A Bose mixture of 2 + 2 particles with masses 1 and 3

In the 3D continuum (ħ = 1), 2 bosons A of mass 1 and 2 bosons B of mass 3 attract through −g/r, with g = 1 for AA, 2 for BB and 3 for AB. Bound the lowest energy E at zero total momentum.

Final and intermediate bounds are rounded outwards (lower ones down, upper ones up). Gaps come from the printed bounds.

1. Sharing the kinetic energy. Give like pairs k = (pᵢ − pⱼ)/2, and unlike ones, with i in A, k = xpᵢ − ypⱼ, where x + y = 1. Each k is conjugate to its pair's separation, so if the kinetic energy is Σ ak², H is a sum of hydrogen atoms, each at least −g²/(4a). Let S and S′ be each species' sum of p², and ±Q its total momentum. Then Σ k² is (2S − Q²)/4 over AA, (2S′ − Q²)/4 over BB, and 2x²S + 2y²S′ + 2xyQ² over AB. Matching the kinetic energy fixes the three a. The best x below comes from a scan.
x = 3/4: (1/4)(2S − Q²)/4 + (1/4)(2S′ − Q²)/4 + (1/3)(9S/8 + S′/8 + 3Q²/8) = S/2 + S′/6,
so E ≥ −(1²/(1/4) + 2²/(1/4) + 4·3²/(1/3))/4 = −32.

2. Local energy. For ψ > 0, E is at least the least Hψ/ψ (Barta). Take a product of e^(−cr) over pairs, with c = μg and μ the reduced mass. Every 1/r cancels, each pair leaves −c²/(2μ), and each angle leaves −w cos θ, with w the product of the corner's two c over its mass. Maximize each triangle's three angles together. With unit vectors eᵢ along the opposite sides, taken round the triangle, Σ wᵢ cos θᵢ = w₁w₂w₃(Σ 1/wᵢ² − |Σ eᵢ/wᵢ|²)/2. Drop the square, unless one 1/w outweighs the other two: then the maximum is on a line, the two larger w less the smallest. Here c = 1/2 for AA, 3 for BB and 9/4 for AB, and the pairs leave −1/4 − 3 − 4·(27/8) = −67/4.
Two triangles AAB: w = 9/8, 9/8, 27/16 give at most ((27/16)·(9/8)/(9/8) + (27/16)·(9/8)/(9/8) + (9/8)·(9/8)/(27/16))/2 ≤ 2.063
Two triangles ABB: w = 81/16, 9/4, 9/4 give at most ((81/16)·(9/4)/(9/4) + (81/16)·(9/4)/(9/4) + (9/4)·(9/4)/(81/16))/2 ≤ 5.563
So E ≥ −67/4 − 2·2.063 − 2·5.563 ≥ −32.01.

3. Product states. Any state bounds E from above, by −V²/(4T) after the best dilation, where V is its attraction and T its kinetic energy less the centre of mass's. N particles of mass m add N(1/m − 1/8)⟨p²⟩/2 to T. Clouds from e^(−ar) and e^(−br) have ⟨1/r₁₂⟩ = ab(a² + 3ab + b²)/(a + b)³, which is 5a/8 at a = b. For e^(−ar²/2) and e^(−br²/2) it's 2√(ab/(π(a + b))). T is 7/8 of an A's ⟨p²⟩ plus 5/24 of a B's.
With A in e^(−4r) and B in e^(−7r), T = (7/8)·16 + (5/24)·49 = 581/24 and V = 5·4/8 + 2·5·7/8 + 12·4·7·(4² + 3·4·7 + 7²)/11³ ≥ 48.863. So E ≤ −48.863²/(4·(581/24)) ≤ −24.65.
With A in e^(−3r²/2) and B in e^(−4r²), T = 1.5·((7/8)·3 + (5/24)·8) = 103/16 and V = (2/√π)(√(3/2) + 2·√4 + 12·√(24/11)) ≥ 25.896. So E ≤ −25.896²/(4·(103/16)) ≤ −26.04.

Result: −32 ≤ E ≤ −26.04. Relative to the trial state's total binding, 26.04, the gaps are 22.9% (shared kinetic energy at x = 3/4) and 22.9% (local energy). Alone, each species' energy is at least −N²(N − 1)mg²/16 (Hall–Post), or −1/4 − 3 in all, so mixing gains at least 22.79.

Second case. 2 bosons A of mass 1 and 2 bosons B of mass 3 attract through −g/r, with g = 3 for AA, 2 for BB and 1 for AB.

1. Sharing the kinetic energy.
x = 3/4: (1/4)(2S − Q²)/4 + (1/4)(2S′ − Q²)/4 + (1/3)(9S/8 + S′/8 + 3Q²/8) = S/2 + S′/6,
so E ≥ −(3²/(1/4) + 2²/(1/4) + 4·1²/(1/3))/4 = −16.
x = 2/3: (11/27)(2S − Q²)/4 + (5/27)(2S′ − Q²)/4 + (1/3)(8S/9 + 2S′/9 + 4Q²/9) = S/2 + S′/6,
so E ≥ −(3²/(11/27) + 2²/(5/27) + 4·1²/(1/3))/4 = −3063/220 ≥ −13.93.

2. Local energy. Here c = 3/2 for AA, 3 for BB and 3/4 for AB, and the pairs leave −9/4 − 3 − 4·(3/8) = −27/4.
Two triangles AAB: w = 9/8, 9/8, 3/16 give at most 9/8 + 9/8 − 3/16 ≤ 2.063
Two triangles ABB: w = 9/16, 3/4, 3/4 give at most ((3/4)·(3/4)/(9/16) + (3/4)·(9/16)/(3/4) + (3/4)·(9/16)/(3/4))/2 ≤ 1.063
So E ≥ −27/4 − 2·2.063 − 2·1.063 ≥ −13.01.

3. Product states. T is 7/8 of an A's ⟨p²⟩ plus 5/24 of a B's.
With A in e^(−5r) and B in e^(−9r), T = (7/8)·25 + (5/24)·81 = 155/4 and V = 3·5·5/8 + 2·5·9/8 + 4·5·9·(5² + 3·5·9 + 9²)/14³ ≥ 36.434. So E ≤ −36.434²/(4·(155/4)) ≤ −8.56.
With A in e^(−r²/2) and B in e^(−3r²/2), T = 1.5·(7/8 + (5/24)·3) = 9/4 and V = (2/√π)(3·√(1/2) + 2·√(3/2) + 4·√(3/4)) ≥ 9.0664. So E ≤ −9.0664²/(4·(9/4)) ≤ −9.13.

Result: −13.01 ≤ E ≤ −9.13. Relative to the trial state's total binding, 9.13, the gaps are 75.2% (shared kinetic energy at x = 3/4), 52.6% (shared kinetic energy at x = 2/3) and 42.5% (local energy). Alone, each species' energy is at least −N²(N − 1)mg²/16 (Hall–Post), or −9/4 − 3 in all, so mixing gains at least 3.88.

Third case. 2 bosons A of mass 1 and 2 bosons B of mass 3 attract through −g/r, with g = 4 for AA, 1 for BB and 2 for AB.

1. Sharing the kinetic energy.
x = 3/4: (1/4)(2S − Q²)/4 + (1/4)(2S′ − Q²)/4 + (1/3)(9S/8 + S′/8 + 3Q²/8) = S/2 + S′/6,
so E ≥ −(4²/(1/4) + 1²/(1/4) + 4·2²/(1/3))/4 = −29.
x = 0.6: 0.52(2S − Q²)/4 + 0.12(2S′ − Q²)/4 + (1/3)(0.72S + 0.32S′ + 0.48Q²) = S/2 + S′/6,
so E ≥ −(4²/0.52 + 1²/0.12 + 4·2²/(1/3))/4 = −3397/156 ≥ −21.78.

2. Local energy. Here c = 2 for AA, 3/2 for BB and 3/2 for AB, and the pairs leave −4 − 3/4 − 4·(3/2) = −43/4.
Two triangles AAB: w = 3, 3, 3/4 give at most 3 + 3 − 3/4 = 5.25
Two triangles ABB: w = 9/4, 3/4, 3/4 give at most ((9/4)·(3/4)/(3/4) + (9/4)·(3/4)/(3/4) + (3/4)·(3/4)/(9/4))/2 = 2.375
So E ≥ −43/4 − 2·5.25 − 2·2.375 = −26.

3. Product states. T is 7/8 of an A's ⟨p²⟩ plus 5/24 of a B's.
With A in e^(−7r) and B in e^(−10r), T = (7/8)·49 + (5/24)·100 = 1529/24 and V = 4·5·7/8 + 5·10/8 + 8·7·10·(7² + 3·7·10 + 10²)/17³ ≥ 64.670. So E ≤ −64.670²/(4·(1529/24)) ≤ −16.41.
With A in e^(−r²/2) and B in e^(−r²), T = 1.5·(7/8 + (5/24)·2) = 31/16 and V = (2/√π)(4·√(1/2) + √1 + 8·√(2/3)) ≥ 11.690. So E ≤ −11.690²/(4·(31/16)) ≤ −17.63.

Result: −21.78 ≤ E ≤ −17.63. Relative to the trial state's total binding, 17.63, the gaps are 64.5% (shared kinetic energy at x = 3/4), 23.5% (shared kinetic energy at x = 0.6) and 47.5% (local energy). Alone, each species' energy is at least −N²(N − 1)mg²/16 (Hall–Post), or −4 − 3/4 in all, so mixing gains at least 12.88.